An electron in a tetragonal nanocrystal with 22 facets

In nm, the crystal is cut out by x ≤ 4, z ≤ 7, x + z ≤ 9 and x + y + 2z ≤ 15, with their images under all sign changes and the exchange of x and y. Bound the lowest eigenvalue λ of the continuum −∇² with hard walls, and the confinement energy 38.1λ/m meV for an effective mass of m = 0.25 electron masses.

Bounds are rounded outwards (lower ones down, upper ones up). Gaps, percentages and energies in meV come from the printed bounds.

facet | copies | corners | area | distance from (0, 0, 0) | copies×area/distance
x = 4 | 4 | (4, −4, −7/2), (4, −1, −5), (4, 1, −5), (4, 4, −7/2), (4, 4, 7/2), (4, 1, 5), (4, −1, 5), (4, −4, 7/2) | 71 | 4 | 71
z = 7 | 2 | (0, −1, 7), (1, 0, 7), (0, 1, 7), (−1, 0, 7) | 2 | 7 | 4/7
x + z = 9 | 8 | (4, −1, 5), (4, 1, 5), (3, 0, 6) | √2 | 9√2/2 | 16/9
x + y + 2z = 15 | 8 | (0, 1, 7), (1, 0, 7), (3, 0, 6), (4, 1, 5), (4, 4, 7/2), (1, 4, 5), (0, 3, 6) | 29√6/4 | 5√6/2 | 116/5

The volume is 1136/3 + 28/3 + 24 + 290 = 702, and a ball of that volume has a lower level (Faber–Krahn), so λ ≥ 0.3246. A trial state that is constant on scaled copies of the surface gives λ ≤ π²Σ(area/distance)/(3×volume) ≈ π²×96.549/(3×702.00), at most 0.4525.

The section at height z or −z has the area S = 64 for 0 ≤ z ≤ 7/2, −34 + 56z − 8z² for 7/2 ≤ z ≤ 5, 306 − 72z + 4z² for 5 ≤ z ≤ 6 and 450 − 120z + 8z² for 6 ≤ z ≤ 7. By Faber–Krahn in the plane it costs at least V = (2.4048255…)²π/S, so the lowest level of −f″ + Vf is a lower bound. With each slab's least V, integrate −f″ + Vf = 0.342f downwards from f(7) = 0:

down to z | largest S | V ≥ | −f′/f
6.8 | 3.920 | 4.63 | 5.28
6.4 | 9.680 | 1.87 | 1.98
6 | 18.00 | 1.00 | 1.27
5.6 | 28.24 | 0.643 | 0.924
5.2 | 39.76 | 0.456 | 0.709
4.8 | 50.48 | 0.359 | 0.558
4.4 | 57.52 | 0.315 | 0.447
4 | 62.00 | 0.293 | 0.362
3.6 | 63.92 | 0.284 | 0.296
3.2 | 64.00 | 0.283 | 0.243
2.8 | 64.00 | 0.283 | 0.200
2.4 | 64.00 | 0.283 | 0.163
2 | 64.00 | 0.283 | 0.131
1.6 | 64.00 | 0.283 | 0.102
1.2 | 64.00 | 0.283 | 0.075
0.8 | 64.00 | 0.283 | 0.050
0.4 | 64.00 | 0.283 | 0.026
0 | 64.00 | 0.283 | 0.0022

With no node and f still growing at the middle, λ ≥ 0.342. Among states even under x → −x, y → −y and z → −z, Liu's Crouzeix–Raviart bound (10458 faces) puts the first two levels above 0.358 and 0.807. Given the second, Lehmann–Goerisch turns each Ritz upper bound into a lower one, here with polynomials on 78 tetrahedra:

degree | functions | lower | upper | gap/upper | time
2 | 111 | 0.3760 | 0.3815 | 1.4% | 20 ms
3 | 366 | 0.37840 | 0.37864 | 0.063% | 60 ms
4 | 858 | 0.378501 | 0.378545 | 0.012% | 0.1 s
6 | 2865 | 0.3785220 | 0.3785280 | 0.0016% | 0.7 s

With 0.3785220 ≤ λ ≤ 0.3785280, the energy is 57.6867 to 57.6877 meV, of which Faber–Krahn proves 86% and the slices 90%. The lowest level that is odd under x → −x lies in [0.85093, 0.85109], by the same method, so it is 71.994 to 72.020 meV higher. The lowest level that is odd under z → −z lies in [0.58488, 0.58507], by the same method, so it is 31.448 to 31.478 meV higher.